Order of two Bloch levels at Γ in a tetragonal lattice with space group P4̄2₁c

A particle in the infinite continuum has H = −∇² + V, with

V = 0.4 C₁ + 0.3 C₂ − 0.2 C₃
C₁ = cos x cos z + cos y cos z
C₂ = cos x sin 2z − cos y sin 2z
C₃ = sin 2x sin y − sin x sin 2y

The coordinates are the phases bᵢ·r of the cell's reciprocal basis, so ∇² = ∂x² + ∂y² + 0.75∂z², with energies in units of ħ²b₁²/2m. Reciprocal vectors G = (h, j, l) have integer entries, and |G|² = h² + j² + 0.75l².

At Bloch vector k = (0, 0, 0), sector A is odd under (x, y, z) → (−y + π, −x + π, z + π) and (−x + π, y + π, −z + π). Sector B is odd under (−y + π, −x + π, z + π) and (y, −x, −z). Bound their lowest levels, E_A and E_B, and Δ = E_B − E_A.

Bounds are rounded outwards (lower ones down, upper ones up). Percentages, and bounds on Δ for this V, come from the printed numbers.

Term by term V ≥ −(0.4×2 + 0.3×2 + 0.2×2) = −1.8, and subdividing the cell proves V ≥ v = −0.801.

Sector A has symmetrized waves of kinetic energy 0.75, 1, 1.75, …, of which ten are needed.

function | kinetic energy t | mean square
f₁ = cos z | 0.75 | 1/2
f₂ = cos x + cos y | 1 | 1
f₃ = cos x sin z − cos y sin z | 1.75 | 1/2
f₄ = cos x cos y cos z | 2.75 | 1/8
f₅ = cos x cos 2z + cos y cos 2z | 4 | 1/2
f₆ = cos 2x cos z + cos 2y cos z | 4.75 | 1/2
f₇ = sin 2x sin y cos z − sin x sin 2y cos z | 5.75 | 1/4
f₈ = cos 2x sin 2z − cos 2y sin 2z | 7 | 1/2
f₉ = cos x sin 3z − cos y sin 3z | 7.75 | 1/2
f₁₀ = sin 3x sin y − sin x sin 3y | 10 | 1/2

C₁f₁ = (1/2) f₂ + (1/2) f₅
C₂f₁ = (1/2) f₃ + (1/2) f₉
C₃f₁ = f₇
Vf₁ = 0.2 f₂ + 0.15 f₃ + 0.2 f₅ − 0.2 f₇ + 0.15 f₉
C₁f₂ = f₁ + 2 f₄ + (1/2) f₆
C₂f₂ = (1/2) f₈
C₃f₂ = (1/2) f₁₀
Vf₂ = 0.4 f₁ + 0.8 f₄ + 0.2 f₆ + 0.15 f₈ − 0.1 f₁₀

So f₁ has energy θ = 0.75, and squared couplings (after normalization) w₂ = 0.2²×2 = 0.08, w₃ = 0.15² = 0.0225, w₅ = 0.2² = 0.04, w₇ = 0.2²/2 = 0.02 and w₉ = 0.15² = 0.0225. Orthogonal to f₁ and f₂, H ≥ t + v ≥ 1.75 − 0.801 = 0.949. So E = 0.495 is a lower bound if the Schur complement of H − E on f₁ and f₂ is nonnegative. Each other function lowers that by at most the product of its couplings over t + v − E, which leaves 1/2 × [[a, b], [b, c]], with
a = 0.255 − 0.0225/0.454 − 0.04/2.704 − 0.02/4.454 − 0.0225/6.454 ≥ 0.1826
c = 1.01 − 0.16/1.454 − 0.04/3.454 − 0.0225/5.704 − 0.01/8.704 ≥ 0.8832
b = 0.4
As a > 0 and ac ≥ b², E_A ≥ 0.495. From above, f₁ + u f₂ has energy (0.75 + 0.8 u + 2 u²)/(1 + 2 u²), and u = −0.46 gives E_A ≤ 0.566.

Sector B starts at t = 0.75, 1.75, 2.75, …, of which 15 are needed.

function | t | mean square
g₁ = sin z | 0.75 | 1/2
g₂ = cos x cos z − cos y cos z | 1.75 | 1/2
g₃ = sin x sin y cos z | 2.75 | 1/8
g₄ = cos x cos y sin z | 2.75 | 1/8
g₅ = cos 2x − cos 2y | 4 | 1
g₆ = cos x sin 2z + cos y sin 2z | 4 | 1/2
g₇ = cos 2x sin z + cos 2y sin z | 4.75 | 1/2
g₈ = sin 2x sin y sin z − sin x sin 2y sin z | 5.75 | 1/4
g₉ = sin 3z | 6.75 | 1/2
g₁₀ = cos 2x cos 2z − cos 2y cos 2z | 7 | 1/2
g₁₁ = cos x cos 3z − cos y cos 3z | 7.75 | 1/2
g₁₂ = sin 2x sin 2y cos z | 8.75 | 1/8
g₁₃ = cos x cos y sin 3z | 8.75 | 1/8
g₁₄ = sin 3x sin y cos z + sin x sin 3y cos z | 10.75 | 1/4
g₁₅ = cos 2x sin 3z + cos 2y sin 3z | 10.75 | 1/2

C₁g₁ = (1/2) g₆
C₂g₁ = (1/2) g₂ − (1/2) g₁₁
C₃g₁ = g₈
Vg₁ = 0.15 g₂ + 0.2 g₆ − 0.2 g₈ − 0.15 g₁₁
C₁g₂ = (1/4) g₅ + (1/4) g₁₀
C₂g₂ = (1/2) g₁ − g₄ + (1/4) g₇ + (1/2) g₉ − g₁₃ + (1/4) g₁₅
C₃g₂ = g₃ − g₁₂ + (1/2) g₁₄
Vg₂ = 0.15 g₁ − 0.2 g₃ − 0.3 g₄ + 0.1 g₅ + 0.075 g₇ + 0.15 g₉ + 0.1 g₁₀ + 0.2 g₁₂ − 0.3 g₁₃ − 0.1 g₁₄ + 0.075 g₁₅

Here θ = 0.75, and w₂ = 0.15² = 0.0225, w₆ = 0.2² = 0.04, w₈ = 0.2²/2 = 0.02 and w₁₁ = 0.15² = 0.0225. Keeping g₁ and g₂, with E = 0.7031 below 2.75 − 0.801:
a = 0.0469 − 0.04/2.4959 − 0.02/4.2459 − 0.0225/6.2459 ≥ 0.02256
c = 1.0469 − 0.0325/1.2459 − 0.02/2.4959 − 0.005625/3.2459 − 0.0225/5.2459 − 0.01/5.4959 − 0.0325/7.2459 − 0.010625/9.2459 ≥ 0.99932
b = 0.15
As a > 0 and ac ≥ b², E_B ≥ 0.7031. From above, g₁ + u g₂ has energy (0.75 + 0.3 u + 1.75 u²)/(1 + u²), and u = −0.15 gives E_B ≤ 0.7280.

So far 0.1371 ≤ Δ ≤ 0.233, which already puts A lower. Now let P project on a sector's n functions of least kinetic energy, listed above or not. Ritz's upper bound ignores the rest. Schur's lower bound keeps the couplings to them, but lowers V to −0.801 among them. Aronszajn's lowers W = V + 0.801 ≥ 0 to WP(PWP)⁻¹PW, and also bounds the second level, which Temple's inequality needs.

sector | n | Ritz (upper) | Schur | Aronszajn | Temple | (upper − best lower)/splitting | time
A | 1 | 0.75 | 0.07 | 0.16 | −45.38 | 326% | 4 ms
A | 3 | 0.553 | 0.519 | 0.522 | 0.385 | 17% | 4 ms
A | 7 | 0.5327 | 0.5265 | 0.5266 | 0.4764 | 3.4% | 4 ms
A | 19 | 0.52747 | 0.52724 | 0.52725 | 0.52415 | 0.12% | 6 ms
A | 43 | 0.5272683 | 0.5272667 | 0.5272667 | 0.5272223 | 0.00088% | 10 ms
B | 1 | 0.750 | 0.650 | 0.659 | 0.390 | 50% | 4 ms
B | 4 | 0.728 | 0.703 | 0.704 | 0.643 | 13% | 4 ms
B | 10 | 0.7117 | 0.7077 | 0.7078 | 0.6872 | 2.2% | 5 ms
B | 24 | 0.708215 | 0.708201 | 0.708201 | 0.708034 | 0.0077% | 6 ms
B | 55 | 0.70820257 | 0.70820178 | 0.70820178 | 0.70818739 | 0.00044% | 11 ms

Hence 0.18093348 ≤ Δ ≤ 0.18093587, and A is lower. Among all the levels at this k (uncertified), E_A is band 2 and E_B is band 3.

First-order perturbation theory gives Δ = 0, missing the splitting. Second order gives 0.75 − 0.08/0.25 − 0.0225/1 − 0.04/3.25 − 0.02/5 − 0.0225/7 ≈ 0.38798 for A, which is provably too low, by about 77% of |Δ|. For B it gives 0.75 − 0.0225/1 − 0.04/3.25 − 0.02/5 − 0.0225/7 ≈ 0.70798, which is provably too low, by about 0.12% of |Δ|.

With λV in place of V, the two unrounded second-order sums predict Δ ≈ 0.32 λ².

λ | predicted | certified Δ
−1 | 0.320 | [0.180, 0.181]
0.25 | 0.0200 | [0.0185, 0.0186]
0.5 | 0.0800 | [0.0634, 0.0635]
1 | 0.320 | [0.180, 0.181]
2 | 1.28 | [0.426, 0.427]
4 | 5.12 | [0.848, 0.849]